A strict-correlation bound on the ground state of four electrons hopping on 9 sites of a triangular lattice

A finite lattice model has four spin-½ electrons, at most two per site. Along two unit vectors at 60°, the sites are A (1,0), B (2,0), C (3,0), D (1,1), E (2,1), F (3,1), G (1,2), H (2,2), J (0,3):

  A B C
   D E F
    G H
   J

The Coulomb pair energy 100/r is rounded to w = 100, 58, 50, 38, 33 at squared distances r² = 1, 3, 4, 7, 9. A pair on one site has w = 150. A trap 30r² around E gives the rounded site energies v = A 90, B 30, C 30, D 30, E 0, F 30, G 30, H 30, J 120. With n_i counting the particles on site i, the Hamiltonian is Ĥ = T + Σ v_i n_i + W, where W is the total repulsion and T hops with amplitude −t = −15 along the bonds AB, AD, BC, BD, BE, CE, CF, DE, DG, EF, EG, EH, FH, GH, GJ. E₀ is its lowest eigenvalue.

Bounds are rounded outwards (lower ones down, upper ones up). Gaps come from the printed numbers.

The pair energies are
    A   B   C   D   E   F   G   H   J
A 150 100  50 100  58  38  50  38  38
B     150 100 100 100  58  58  50  38
C         150  58 100 100  50  58  33
D             150 100  50 100  58  58
E                 150 100 100 100  50
F                     150  58 100  38
G                         150 100 100
H                             150  58
J                                 150

Upper bounds. Without hopping, a best configuration (list of occupied sites) is ACFG, with repulsion 50 + 38 + 50 + 100 + 50 + 58 = 346 and site energy 180, so E₀ ≤ 526. A trial vector from diagonalizing 1296 states of least |S_z| gives E₀ ≤ 422.98, with ⟨n⟩ = A 0.38, B 0.46, C 0.58, D 0.40, E 0.32, F 0.60, G 0.64, H 0.47, J 0.15. Gaps are relative to the 103.02 that hopping gains.

Lower bounds. For any potential u, Ĥ = (T + Σ (v_i + u_i) n_i) + (W − Σ u_i n_i). The first part describes free fermions, and is at least the sum of its lowest filled levels, which are rounded down here. The second is classical, and is at least its minimum over the 414 configurations.
1. Take u = 0. The filled levels sum to −2·37.49 + 2·11.96 = −51.06. The classical minimum is 275, at ACHJ. So E₀ ≥ 223.94 (gap 193%).
2. Take u = −v, which leaves bare hopping. The filled levels sum to −2·57.20 − 2·24.32 = −163.04. The classical minimum is 346 + 180 = 526, at ACFG (tied with ACGH). So E₀ ≥ 362.96 (gap 58%).
3. Take the mean field of the trial occupations, Σ_{j≠i} w_ij ⟨n_j⟩ + 75⟨n_i⟩, rounded and shifted: u = (24, 88, 72, 94, 153, 70, 75, 78, 0). The filled levels sum to 2·60.74 + 2·87.53 = 296.54. The classical minimum is 384 − 311 = 73, at BEFJ. So E₀ ≥ 369.54 (gap 52%).
4. Maximize over u, which is Kohn–Sham theory with the strictly correlated functional, and round: u = (37, 97, 84, 98, 142, 80, 84, 80, 0). The filled levels sum to 2·65.76 + 2·96.21 = 323.94. The classical minimum is 408 − 347 = 61, at ACEG (tied with ACEH, ACFG, ACGH, AEFG, BDFH and CDHJ). So E₀ ≥ 384.94 (gap 37%).

Before u is rounded, mixtures of the free ground states and of the classical minima share one density, A 0.42, B 0.54, C 0.27, D 0.58, E 0.36, F 0.77, G 0.34, H 0.68, J 0.04 (uncertified). The gap of 38.04 has two sources: the trial vector lies 11.41 above step 4's sum of levels and 26.63 above its classical minimum. Eight of the vector's likeliest configurations are
configuration | repulsion W | Σu | W − Σu above its minimum | probability
ACFG | 50 + 38 + 50 + 100 + 50 + 58 = 346 | 285 | 0 | 0.047
ACGH | 50 + 50 + 38 + 50 + 58 + 100 = 346 | 285 | 0 | 0.043
CDFG | 58 + 100 + 50 + 50 + 100 + 58 = 416 | 346 | 9 | 0.035
BCGH | 100 + 58 + 50 + 50 + 58 + 100 = 416 | 345 | 10 | 0.033
BCFG | 100 + 58 + 58 + 100 + 50 + 58 = 424 | 345 | 18 | 0.032
BDFG | 100 + 58 + 58 + 50 + 100 + 58 = 424 | 359 | 4 | 0.031
BEFG | 100 + 58 + 58 + 100 + 100 + 58 = 474 | 403 | 10 | 0.030
AEFG | 58 + 38 + 50 + 100 + 100 + 58 = 404 | 343 | 0 | 0.029

Changing the hopping, with u optimized anew and each gap relative to that hopping's gain:
t | E₀ ≥, with u = 0 | E₀ ≥, best u | E₀ ≤ | gap
2 | 326.8 | 513.79 | 521.93 | 200%
5 | 312.3 | 486.87 | 507.47 | 111%
15 | 223.9 | 384.94 | 422.98 | 37%
20 | 174.1 | 332.68 | 374.41 | 28%
50 | −140.3 | 14.06 | 66.48 | 11%
200 | −1761.1 | −1608.94 | −1555.34 | 2.6%